Casimir inequalities for the spin-(1, 2, 1) Heisenberg ladder with decorated rungs

Each cell n ∈ ℤ has spins aₙ, bₙ and cₙ of lengths 1, 2 and 1 (ħ = 1), and

H = Σₙ [2 (aₙ·aₙ₊₁ + cₙ·cₙ₊₁) − aₙ·bₙ − bₙ·cₙ].

Bound the ground-state energy per cell, e, in exact rationals by adding angular momenta.

Bounds are rounded outwards (lower ones down, upper ones up). The gap and percentages come from the printed bounds.

Averaged over n, let x = ⟨aₙ·aₙ₊₁ + cₙ·cₙ₊₁⟩/2 and y = ⟨aₙ·bₙ + bₙ·cₙ⟩/2, so that e = 4x − 2y. A block here is two groups of spins, with one coupling inside each and one between them. The pairs in a group of total length A add up to [A(A + 1) − Σs(s + 1)]/2, and groups of lengths A ≥ B have a scalar product in [−B(A + 1), AB]. A block's lowest level, averaged over its images under the lattice's symmetries, is a linear inequality on the means, and a linear program combines these.

Single bonds give x ≥ −2 and y ≤ 2, so e ≥ −8 − 4 = −12.

Blocks of three spins:
- a₂·(a₁ + a₃) ≥ −1×(2 + 1), so x ≥ −3/2 (the last optimum had −2).
Then e = 4x − 2y ≥ −6 − 4 = −10. An optimal point is x = −3/2, y = 2. Such blocks of four, five or six gain nothing in x and y alone.

All two-group blocks of up to six among seven consecutive spins (ordered a₁, b₁, c₁, a₂, …), with 10 unknowns, stay at −10.

From above, take products of blocks in which two groups at full length are coupled to their least total spin. The projection theorem gives the moments, and a bond between blocks has their product. Periods of 1, 2 and 3 cells were searched.
- Single spins, repeated every two cells: point a₁, b₁, c₁ up and a₂, b₂, c₂ down. Then x = −1 and y = 2, so e ≤ −8.
- Pairs: nothing lower was found.
- Up to five spins: nothing lower was found.

Numerically, locally translation-invariant density matrices on 7 spins certify e ≥ −9.738 (3 s for the best cluster tried), and a matrix-product state of bond dimension 32 certifies e ≤ −8.910 (2 s). The gap between the rational bounds −10 and −8 is 2.00, about 22% of |e| ≈ 8.910.

The matrix-product state has x = −1.2908 and y = 1.8739 (uncertified). Its excess over −10, which includes its own error, is the sum of each inequality's slack times its multiplier:

inequality | slack | multiplier | product
x ≥ −3/2 | 0.2092 | 4 | 0.8368
y ≤ 2 | 0.1261 | 2 | 0.2522

These products, from the rounded means, add up to 1.0890.